Magnetization steps of spins 1/2 on a 15-site fragment of the triangular lattice

All 15 sites have spin s = 1/2. H = Σ J Sᵢ·Sⱼ over 27 bonds:
J = 1 on 1–2, 1–4, 1–5, 2–5, 2–6, 3–4, 3–7, 3–8, 4–5, 4–8, 5–6, 5–9, 6–9, 7–8, 7–10, 8–10, 8–11, 9–12, 9–13, 10–11, 11–12, 11–14, 12–13, 12–14, 12–15, 13–15, 14–15
Bound the lowest energy E(S) of each total spin. With M the total Sᶻ, which M are provably the ground state's in H − hM?

Bounds on E(S) are rounded outwards (lower ones down, upper ones up), and the largest ε is rounded up. Gaps, steps and percentages come from the printed numbers.

The polarized state has E(15/2) = 27×0.25 = 6.75. A magnon Σ uᵢS⁻ᵢ lowers this by ε if εuᵢ = Σⱼ J sⱼ(uᵢ − uⱼ). Here Σⱼ J sⱼ is 1.5 on {1,2,3,6,7,10,13,14,15}, 2 on {4,9,11} and 2.5 on {5,8,12}, which leads to ε(ε − 3/2)(ε − 5/2)³(ε² − 5ε + 11/2)(ε⁴ − (13/2)ε³ + (55/4)ε² − (21/2)ε + 33/16)² = 0. The largest ε is the top root of ε² − 5ε + 11/2, just under 3.3661. Magnons are bosons whose hard cores and SᶻSᶻ repulsion (J > 0) only raise the energy, so E(15/2 − k) ≥ 6.75 − 3.3661k, and ε is the saturation field.

For S = 9/2, split H − (81/31)M into solvable pieces and their symmetry images, whose minima add up to a lower bound. S(A) sums the spins on the sites A, and a ⊗ b → c gives the sizes of two spins and of their sum. M′ is a piece's own M:
  (24/31) S₁·S₂ − (24/31)M′ is least at 1/2 ⊗ 1/2 → 0: (24/31)×(−3/4) − (24/31)×0 = −18/31; likewise S₂·S₆, S₃·S₇, S₇·S₁₀, S₁₃·S₁₅ and S₁₄·S₁₅
  (14/31) S₄·S(1,3) − (21/31)M′ is least at 1/2 ⊗ 1 → 1/2: (14/31)×(−1) − (21/31)×(1/2) = −49/62; likewise S₉·S(6,13) and S₁₁·S(10,14)
  (3/31) S₅·S(2,4) − (9/62)M′ is least at 1/2 ⊗ 1 → 1/2: (3/31)×(−1) − (9/62)×(1/2) = −21/124; likewise S₅·S(2,9), S₈·S(4,7), S₈·S(7,11), S₁₂·S(9,15) and S₁₂·S(11,15)
  (4/31) S₅·S(1,2,4,9) is least at 1/2 ⊗ 2 → 3/2: (4/31)×(−3/2) = −6/31 [6 images]
  (3/31) S₅·S(1,2,4,6,9) is least at 1/2 ⊗ 5/2 → 2: (3/31)×(−7/4) = −21/124; likewise S₈·S(3,4,7,10,11) and S₁₂·S(9,11,13,14,15)
  (7/62) S(1,2,5)² − (21/62)M′ is least at spin 1/2: (7/62)×(3/4) − (21/62)×(1/2) = −21/248; likewise S(2,5,6)², S(3,7,8)², S(7,8,10)², S(12,13,15)² and S(12,14,15)²
  (17/62) S(1,4,5)² − (51/62)M′ is least at spin 1/2: (17/62)×(3/4) − (51/62)×(1/2) = −51/248; likewise S(3,4,8)², S(5,6,9)², S(8,10,11)², S(9,12,13)² and S(11,12,14)²
Bonds in several pieces get their full J: 24/31 + 7/31 = 1 on 1–2; 17/31 + 14/31 = 1 on 1–4; 17/31 + 7/31 + 4/31 + 3/31 = 1 on 1–5; 2×7/31 + 2×4/31 + 3×3/31 = 1 on 2–5; 17/31 + 2×4/31 + 2×3/31 = 1 on 4–5 (and bonds equivalent by symmetry). The pieces' fields total 51/62 + 24/31 + 21/31 + 21/62 = 81/31 on 1, 3, 6, 10, 13, 14; 2×24/31 + 2×21/62 + 2×9/62 = 78/31 on 2, 7, 15; 2×51/62 + 21/31 + 2×9/62 = 81/31 on 4, 9, 11; 2×51/62 + 2×21/62 + 2×9/62 = 81/31 on 5, 8, 12. The field missing on single spins costs at most 3×(3/31)×(1/2) = 9/62. Subtract the squares' s(s+1) terms, 162/31. The sum is −6×18/31 − 3×49/62 − 6×21/124 − 6×6/31 − 3×21/124 − 6×21/248 − 6×51/248 − 9/62 − 162/31 = −1941/124, so at M = S, E(S) ≥ −1941/124 + (81/31)S.

A moment bound minimizes ⟨H⟩ requiring only ⟨O†O⟩ ≥ 0 for spin polynomials O of a given degree, and that S² acts as S(S+1) in the moments used. From degree 2 it also uses two facts about a sector's lowest state: ⟨[H, Sᵢ·Sⱼ×Sₖ]⟩ = 0, and ⟨[O, [H, O]]⟩ ≥ 0 for O = Σ c Sᵢ·Sⱼ. At S = 9/2 the sizes are 22 (<0.1 s) and 736 (2 s) moments. Certified bounds on E(S), with the pieces retuned for each S:
S | multiplets | magnons ≥ | pieces ≥ | degree 1 ≥ | degree 2 ≥ | trial ≤
13/2 | 14 | 3.383 | 3.113 | −4.251 | 3.380 | 3.384
11/2 | 90 | 0.017 | −0.523 | −6.417 | 0.213 | 0.302
9/2 | 350 | −3.349 | −3.896 | −8.251 | −2.340 | −2.287
7/2 | 910 | −6.715 | −6.250 | −9.751 | −4.054 | −3.773
5/2 | 1638 | −10.081 | −7.917 | −10.917 | −5.536 | −5.258
3/2 | 2002 | −13.447 | −8.250 | −11.479 | −6.607 | −6.475
1/2 | 1430 | −16.813 | −8.250 | −11.485 | −6.955 | −6.717

Relative to the spectrum's width, about 6.75 + 6.717 = 13.467, the worst gaps to the trial energies are 75% for magnons (at S = 1/2), 20% for pieces (at S = 5/2), 57% for degree 1 (at S = 13/2) and 2.1% for degree 2 (at S = 7/2).

M = S is lowest wherever its trial energy − hS is below the lower bound − hS′ of every other spin S′. That proves these steps below saturation:
  M = 1/2 between h = 0 and −6.607 + 6.717 = 0.11
  M = 3/2 between h = −6.475 + 6.955 = 0.48 and −5.536 + 6.475 = 0.939
  M = 9/2 between h = −2.287 + 4.054 = 1.767 and 0.213 + 2.287 = 2.5
  M = 11/2 between h = 0.302 + 2.34 = 2.642 and 3.383 − 0.302 = 3.081
  M = 13/2 between h = 3.384 − 0.213 = 3.171 and 6.75 − 3.384 = 3.366
The widest of these, at 3/5 of the full M, spans 22% of the saturation field. The table leaves M = 5/2 and 7/2 undecided.